Four spin-polarized electrons on Haldane's sphere at 2l = 15 with softened Coulomb repulsion

N = 4 spin-polarized electrons share the 16 orbitals of one Landau level on a sphere, a finite shell with l = 15/2. That is the value 2l = 5 N − 5 of Laughlin's ν = 1/5 state. With n_m the number of pairs of angular momentum 2l − m (m odd), and Haldane's pseudopotentials V_m as coefficients,
H = 0.326 n₁ + 0.2585 n₃ + 0.2239 n₅ + 0.2036 n₇ + 0.1908 n₉ + 0.1828 n₁₁ + 0.1782 n₁₃ + 0.1763 n₁₅.
These are the rounded values for 1/√(r² + 4) (in units of e²/εℓ) in the n = 0 Landau level, with r the chord in magnetic lengths ℓ and radius √(15/2). There is no neutralizing background. Bound the ground-state energy E.

Bounds are rounded outwards (lower ones down, upper ones up), and the certificate's constant down. Gaps come from the printed numbers.

The 8 numbers n_m ≥ 0 sum to 6. Spread evenly over the pair states they give 1.4636, the mean energy of all 1,820 states. The occupations 1000000001110000 of the L_z orbitals give E ≤ 1.3320. An unrestricted determinant (50 ms) gives E ≤ 1.2961. The best vector in 86 occupation states (10 ms) gives E ≤ 1.2683. Gaps to the best upper bound are given as shares of the 0.1953 gained below that mean.

Minimizing ⟨H⟩ over mean n_m, under conditions that every state obeys, bounds E from below. The rank-k density multipole has the square G_k = 4 + 2 Σ R_k(m) n_m ≥ 0, where the 6j symbol in R_k(m) = 16(−1)^m{15/2 15/2 15−m; 15/2 15/2 k} makes it a polynomial in x = (15 − m)(16 − m)/127.5 − 1: R₁ = x, R₂ = (255 x² + 2 x − 85)/168.
With G₁ alone, the minimum 1.2632 has n₅ = 39/19 and n₇ = 75/19, where R₁ ≈ −0.137, −0.435 and G₁ = 0. Dually, with rounded multipliers, every V_m ≥ 0.2332 + 0.0681 R₁, and Σ R_k n_m ≥ −2, so E ≥ 6·0.2332 − 2·0.0681 ≥ 1.2630.
Each row gives the bound, and the multipole that its minimum violates most, both from unrounded n_m.
conditions | E ≥ | gap | worst multipole | time
G_k, k ≤ 1 | 1.2632 | 2.6% | all ≥ 0 | <1 ms
Onsager's choice, subtracting the potential's own multipole expansion, gives 1.1886 (gap 41%).

A rounded certificate for the full linear program subtracts
0.034 G₁
from H, leaving the constant −0.13600 and pair energies ≥ 0.23320. So E ≥ 6·0.23320 − 0.13600 ≥ 1.2632. The best trial state's excess of 0.0051 over that sits, by unrounded values, in n₉ (44%), n₁₁ (24%), n₃ (17%), n₁₃ (9%) and n₁₅ (4%), with the other 2% in smaller terms.

For cubic O, O†O + OO† has no three-body part, so it constrains the n_m too. Its positivity for O = a†a†a† (T1: 18 blocks up to 3×3, 20 ms) leaves the bound as it is. Adding O = a†a†a (T2: 22 blocks up to 8×8, 70 ms) gives 1.2668 (gap 0.77%). In all, 1.2668 ≤ E ≤ 1.2683, with the lower bound from the run with T2, whose own certificate isn't printed.

The mean n_m at each optimum, and the structure factor from all the unrounded n_m (uncertified):
m | x | spread evenly | linear program | + T1, T2 | best trial
1 | 0.65 | 1.45 | 0 | 0.00 | 1×10⁻⁵
3 | 0.22 | 1.25 | 0 | 0.00 | 0.09
5 | −0.14 | 1.05 | 2.05 | 2.91 | 2.77
7 | −0.44 | 0.85 | 3.95 | 2.07 | 2.20
9 | −0.67 | 0.65 | 0 | 0.95 | 0.70
11 | −0.84 | 0.45 | 0 | 0.08 | 0.17
13 | −0.95 | 0.25 | 0 | 0.00 | 0.05
15 | −1.00 | 0.05 | 0 | 0.00 | 0.02
G_k/4 for k = 1, …, 12, linear program: 0, 0.07, 2.09, 1.04, 0.27, 1.33, 1.26, 0.67, 1.14, 1.26, 0.48, 0.11.
+ T1, T2: 0.00, 0.17, 1.86, 1.12, 0.59, 0.91, 1.15, 1.25, 1.02, 0.71, 0.56, 0.45.
Best trial: 0.00, 0.21, 1.79, 1.16, 0.57, 0.94, 1.18, 1.15, 1.02, 0.80, 0.52, 0.43.

Adding ⟨H⟩ ≤ 1.2684 (just above the upper bound) and extremizing each quantity proves that every ground state has ⟨n₁⟩ ≤ 0.04, ⟨n₃⟩ ≤ 0.22, 6.81 ≤ ⟨G₃⟩ ≤ 7.59 and G₁ ≤ 0.0413. As L(L + 1) = 63.75 G₁ and no level has L = 1, its angular momentum is L = 0, out of a possible 24.